A lower bound from overlapping impurity models for a C₁₂H₁₀ non-Kekulé diradical with one pentagon and one hexagon in the Hubbard model

The molecule is C₁₂H₁₀, with the SMILES [CH2]C1=CC2=CC(=C)C=C2C=C1[CH2]. Its 12 carbons, numbered in that order, have one π orbital each, and the 13 bonds are 1–2–…–7, 8–9–10–11–12, 2–11, 4–9 and 6–8. The Hamiltonian is H = −t Σ hᵢⱼ + U Σ nᵢ↑nᵢ↓, where hᵢⱼ = Σσ (c†ᵢσ cⱼσ + h.c.) hops along a bond. Here t = 1 and U = 2, so energies are in units of t.

We bound E₀, the lowest energy of this finite lattice model with 12 π electrons, by writing H as small impurity models plus free electrons.

Bounds are rounded outwards (lower ones down, upper ones up). Gaps and their percentages come from the printed numbers.

The Hückel levels are −2.414, −1.902, −1.303, −1.176, −0.618, 0 (twice), 0.414, 1.176, 1.618, 1.902 and 2.303, so 12 free electrons leave an open shell, with two in the two orbitals at 0. The best determinant found, which breaks spin symmetry with |n↑ − n↓| up to 0.67, gives −9.289 and a Lanczos vector of spin 1 over 853,776 determinants gives E₀ ≤ −9.993. The difference, 0.704, serves as the correlation energy.

Let P be the spin-summed density matrix of free electrons at a temperature τ. For τ = 0.3, the best of seven tried for single atoms, the chemical potential is −0.03 and the occupations, each rounded from its full value, are over 1.99 (×2), 1.97, 1.96, 1.75, 0.95 (×2), 0.37, 0.04, 0.01 and under 0.01 (×2). In P, atom i is tied to just one other orbital, its bath fᵢ ∝ Σ Pᵢⱼcⱼ over j ≠ i. Since 2n↑n↓ = (n − 1)² + (n − 1), we take from H, for each atom, the two-orbital piece (nᵢ − 1)² − vΣσ(c†ᵢσfᵢσ + h.c.) + a(nᵢ − 1) + b(Σσ f†ᵢσfᵢσ − 1), with fᵢ normalized. What remains has no interaction, and the lowest energies of all the parts add up to a lower bound, although the fᵢ overlap. A piece's lowest energy is taken over all electron numbers. Below, fᵢ is row i of 100P, rounded and without its smallest entries, for the first of the equivalent atoms; v, a and b are tuned; and the slack is the piece's mean in the symmetry-averaged trial state less its bound.

atoms | fᵢ ∝ | v | a | b | energy ≥ | slack
1, 12 | 67c₂ − 19c₁₂ − 13c₄ + 8c₈ − 8c₁₀ + 3c₆ − 3c₇ | 0.22 | 0 | −0.09 | −0.1670 | 0.091
2, 11 | 67c₁ + 54c₃ + 40c₁₁ − 12c₉ − 9c₅ + 3c₆ + 3c₇ | 0.66 | 0.12 | 0.07 | −0.9120 | 0.060
3, 10 | 57c₄ + 54c₂ − 19c₁₀ − 10c₆ − 8c₈ − 8c₁₂ + 3c₇ + 3c₉ | 0.34 | 0.05 | 0.04 | −0.3441 | 0.120
4, 9 | 57c₃ + 57c₅ + 43c₉ − 14c₇ − 13c₁ − 12c₁₁ − 10c₈ − 7c₆ + 3c₁₀ | 0.51 | −0.11 | −0.06 | −0.6364 | 0.070
5, 8 | 57c₄ + 50c₆ − 12c₈ − 10c₉ − 9c₂ − 8c₁₀ + 8c₁₂ + 4c₇ | 0.31 | −0.01 | 0.09 | −0.2980 | 0.131
6 | 64c₇ + 50c₅ + 50c₈ − 10c₃ − 10c₁₀ − 7c₄ − 7c₉ + 3c₁ + 3c₂ + 3c₁₁ + 3c₁₂ | 0.68 | 0.19 | 0.19 | −0.9490 | 0.057
7 | 64c₆ − 14c₄ − 14c₉ + 4c₅ + 4c₈ − 3c₁ + 3c₂ + 3c₃ + 3c₁₀ + 3c₁₁ − 3c₁₂ | 0.19 | −0.01 | −0.1 | −0.1322 | 0.105

The 12 pieces add up to at least −5.7962. H's one-body matrix less theirs has eigenvalues e = −1.449, −0.938, −0.436, −0.212, −0.014, −0.010 (twice), 0.001, 0.187, 0.489, 0.684 and 1.239, and the remainder is Σ e(n − 1) over those orbitals. With 12 electrons Σ e(n − 1) is at least −5.649, so E₀ ≥ −5.649 − 5.7962 = −11.4452. The 12 pieces' slacks add up to 1.106, which is 76% of the 1.4522 between this and the upper bound.

With P unrounded, τ sets how far the baths reach. A piece can also be a bond with its baths (orthogonalized to it and each other), any one-body terms and tuned shares of U. Each bound is found and verified in about 0.1 s for atoms and 0.6 s for bonds, and gaps are shares of the correlation energy.

τ | neighbours' share of Σ Pᵢⱼ², i ≠ j | E₀ ≥ from 12 atoms | gap | E₀ ≥ from 13 bonds | gap
0.1 | 88% | −11.544 | 220% | −10.713 | 102%
0.2 | 91% | −11.464 | 209% | −10.671 | 96%
0.3 | 93% | −11.393 | 199% | −10.622 | 89%
0.5 | 96% | −11.410 | 201% | −10.582 | 84%
0.7 | 98% | −11.503 | 214% | −10.594 | 85%
1 | 99% | −11.630 | 233% | −10.633 | 91%
2 | 99.9% | −11.818 | 259% | −10.714 | 102%

At τ = 0.5, the 19 connected triples with their baths (up to six orbitals, 24 s) give E₀ ≥ −10.324, a gap of 47%. Without baths, the bounds and gaps are −14.810 (684%) for atoms, −13.501 (498%) for bonds, −12.170 (309%) for triples and −11.083 (155%) for connected sets of four. At best, −10.324 ≤ E₀ ≤ −9.993. At other U, the best of those temperatures give:

U | best determinant | E₀ ≤ | τ | E₀ ≥ from atoms | gap | τ | E₀ ≥ from bonds | gap
0.5 | −13.4002 | −13.4489 | 0.1 | −13.8196 | 761% | 0.1 | −13.5933 | 297%
1 | −11.990 | −12.183 | 0.2 | −12.896 | 369% | 0.2 | −12.500 | 164%
4 | −5.615 | −6.888 | 1 | −8.961 | 163% | 1 | −7.684 | 63%
8 | −2.950 | −3.938 | 2 | −5.825 | 191% | 2 | −4.586 | 66%